Anticommuting sets for the cluster model in a field on an octahedron

Each site has a spin ½ with Pauli matrices X, Y, Z, and a string is a product of these. Enclose the lowest eigenvalue E₀ of
  (a) H = −2X₁Z₂Z₃Z₄Z₅ − 2Z₁X₂Z₃Z₄Z₆ − 2Z₁Z₂X₃Z₅Z₆ − 2Z₁Z₂X₄Z₅Z₆ − 2Z₁Z₃Z₄X₅Z₆ − 3Z₂Z₃Z₄Z₅X₆ − 2X₁ − 3X₂ − 3X₃ − 3X₄ − 3X₅ − 3X₆
  (b) H = −2X₁Z₂Z₃Z₄Z₅ − 2Z₁X₂Z₃Z₄Z₆ − 2Z₁Z₂X₃Z₅Z₆ − 2Z₁Z₂X₄Z₅Z₆ − 2Z₁Z₃Z₄X₅Z₆ − 2Z₂Z₃Z₄Z₅X₆ − X₁ − X₂ − X₃ − X₄ − X₅ − X₆

Bounds are rounded outwards (lower ones down, upper ones up). Percentages come from the rounded numbers as printed.

(a) Giving each term its own lowest eigenvalue, E₀ ≥ −30. These terms anticommute:
  X₁Z₂Z₃Z₄Z₅ with X₂, X₃, X₄, X₅
  Z₁X₂Z₃Z₄Z₆ with X₁, X₃, X₄, X₆
  Z₁Z₂X₃Z₅Z₆ with X₁, X₂, X₅, X₆
  Z₁Z₂X₄Z₅Z₆ with X₁, X₂, X₅, X₆
  Z₁Z₃Z₄X₅Z₆ with X₁, X₃, X₄, X₆
  Z₂Z₃Z₄Z₅X₆ with X₂, X₃, X₄, X₅
A sum Σ aP of mutually anticommuting strings squares to Σ a², so it is at least −√(Σ a²). Splitting the terms into such groups,
  −2X₁ − 2Z₁X₂Z₃Z₄Z₆ ≥ −√(4 + 4) = −2√2
  −3X₂ − 2X₁Z₂Z₃Z₄Z₅ ≥ −√(9 + 4) = −√13
  −3X₃ − 3Z₂Z₃Z₄Z₅X₆ ≥ −√(9 + 9) = −3√2
  −3X₄ − 2Z₁Z₃Z₄X₅Z₆ ≥ −√(9 + 4) = −√13
  −3X₅ − 2Z₁Z₂X₄Z₅Z₆ ≥ −√(9 + 4) = −√13
  −3X₆ − 2Z₁Z₂X₃Z₅Z₆ ≥ −√(9 + 4) = −√13
and E₀ ≥ −5√2 − 4√13 ≥ −21.4933.

Putting a = ⟨P⟩ gives Σ⟨P⟩² ≤ 1 on any such set. These inequalities can be added with weights, even where the sets overlap. The weighted sets
  4 × {X₁Z₂Z₃Z₄Z₅, X₃}
  5 × {Z₂Z₃Z₄Z₅X₆, X₂}
  1 × {Z₂Z₃Z₄Z₅X₆, X₃}
  1 × {Z₂Z₃Z₄Z₅X₆, X₄}
  4 × {Z₁X₂Z₃Z₄Z₆, X₄}
  3 × {Z₁Z₃Z₄X₅Z₆, X₁}
  1 × {Z₁Z₃Z₄X₅Z₆, X₆}
  1 × {Z₁Z₂X₃Z₅Z₆, X₅}
  4 × {Z₁Z₂X₃Z₅Z₆, X₆}
  4 × {Z₁Z₂X₄Z₅Z₆, X₅}
add up to 4⟨X₁Z₂Z₃Z₄Z₅⟩² + 4⟨Z₁X₂Z₃Z₄Z₆⟩² + 5⟨Z₁Z₂X₃Z₅Z₆⟩² + 4⟨Z₁Z₂X₄Z₅Z₆⟩² + 4⟨Z₁Z₃Z₄X₅Z₆⟩² + 7⟨Z₂Z₃Z₄Z₅X₆⟩² + 3⟨X₁⟩² + 5⟨X₂⟩² + 5⟨X₃⟩² + 5⟨X₄⟩² + 5⟨X₅⟩² + 5⟨X₆⟩² ≤ 28. By Cauchy–Schwarz, with each squared coupling divided by its coefficient in that sum,
  ⟨H⟩² ≤ 28·(4/4 + 4/4 + 4/5 + 4/4 + 4/4 + 9/7 + 4/3 + 9/5 + 9/5 + 9/5 + 9/5 + 9/5) = 6896/15,
so E₀ ≥ −21.4414.

For an upper bound, start from the state with X₁ = X₂ = X₃ = X₄ = X₅ = X₆ = 1. With c = cos θ and s = sin θ, U = exp(iθG/2) has U†PU = cP + i·sPG if P anticommutes with G. Apply U in turn for
  G = Z₂Y₃Z₄Z₅X₆, c₁ = 12/13, s₁ = 5/13
  G = Z₁X₂Z₃Y₄Z₆, c₂ = 24/25, s₂ = 7/25
Only products of the fixed strings have nonzero means in the starting state, so ⟨X₁Z₂Z₃Z₄Z₅⟩ = ⟨Z₂Z₃Z₄Z₅X₆⟩ = s₁c₂ = 24/65, ⟨Z₁X₂Z₃Z₄Z₆⟩ = ⟨Z₁Z₃Z₄X₅Z₆⟩ = c₁s₂ = 84/325, ⟨Z₁Z₂X₃Z₅Z₆⟩ = ⟨Z₁Z₂X₄Z₅Z₆⟩ = 0, ⟨X₁⟩ = ⟨X₆⟩ = c₂ = 24/25, ⟨X₂⟩ = ⟨X₅⟩ = c₁ = 12/13, ⟨X₃⟩ = ⟨X₄⟩ = c₁c₂ = 288/325. This gives ⟨H⟩ = −2·(24/65) − 2·(84/325) − 2·(84/325) − 3·(24/65) − 2·(24/25) − 3·(12/13) − 3·(288/325) − 3·(288/325) − 3·(12/13) − 3·(24/25) = −6024/325 ≤ −18.5353.

Hence −21.4414 ≤ E₀ ≤ −18.5353, a gap of 16% of the trial energy's depth below the spectrum's mean (at 0). Numerically (uncertified) E₀ ≈ −18.7275, so the lower bound has 93% of the slack. In the numerical ground state the sets have Σ⟨P⟩² ≈ 0.93, 0.93, 0.93, 0.93, 0.89, 0.93, 0.93, 0.89, 0.93, 0.89. Equality in the bound would need, among other things, ⟨Z₁X₂Z₃Z₄Z₆⟩ ≈ 0.65, ⟨Z₁Z₂X₄Z₅Z₆⟩ ≈ 0.65 and ⟨Z₁Z₃Z₄X₅Z₆⟩ ≈ 0.65, where that state has 0.19, 0.19 and 0.19.

(b) Term by term, E₀ ≥ −18. Grouping the terms,
  −X₁ − 2Z₁X₂Z₃Z₄Z₆ ≥ −√(1 + 4) = −√5
  −X₂ − 2X₁Z₂Z₃Z₄Z₅ ≥ −√(1 + 4) = −√5
  −X₃ − 2Z₂Z₃Z₄Z₅X₆ ≥ −√(1 + 4) = −√5
  −X₄ − 2Z₁Z₃Z₄X₅Z₆ ≥ −√(1 + 4) = −√5
  −X₅ − 2Z₁Z₂X₃Z₅Z₆ ≥ −√(1 + 4) = −√5
  −X₆ − 2Z₁Z₂X₄Z₅Z₆ ≥ −√(1 + 4) = −√5
and E₀ ≥ −6√5 ≥ −13.4165.

For an upper bound, start from the state with X₁Z₂Z₃Z₄Z₅ = Z₂Z₃Z₄Z₅X₆ = Z₁X₂Z₃Z₄Z₆ = Z₁Z₃Z₄X₅Z₆ = Z₁Z₂X₃Z₅Z₆ = Z₁Z₂X₄Z₅Z₆ = 1. Apply U in turn for
  G = Z₁Z₃Y₄X₅Z₆, c₁ = 24/25, s₁ = −7/25
  G = Z₁Z₃Z₄X₅Y₆, c₂ = 40/41, s₂ = −9/41
Then ⟨X₁Z₂Z₃Z₄Z₅⟩ = ⟨Z₂Z₃Z₄Z₅X₆⟩ = c₁ = 24/25, ⟨Z₁X₂Z₃Z₄Z₆⟩ = ⟨Z₁Z₃Z₄X₅Z₆⟩ = c₁c₂ = 192/205, ⟨Z₁Z₂X₃Z₅Z₆⟩ = ⟨Z₁Z₂X₄Z₅Z₆⟩ = c₂ = 40/41, ⟨X₁⟩ = ⟨X₆⟩ = −c₁s₂ = 216/1025, ⟨X₂⟩ = ⟨X₅⟩ = 0, ⟨X₃⟩ = ⟨X₄⟩ = −s₁c₂ = 56/205. This gives ⟨H⟩ = −2·(24/25) − 2·(192/205) − 2·(40/41) − 2·(40/41) − 2·(192/205) − 2·(24/25) − 216/1025 − 56/205 − 56/205 − 216/1025 ≤ −12.4565.

Hence −13.4165 ≤ E₀ ≤ −12.4565, a gap of 7.7% of the trial energy's depth below the spectrum's mean (at 0). Numerically E₀ ≈ −12.5830, so the lower bound has 87% of the slack.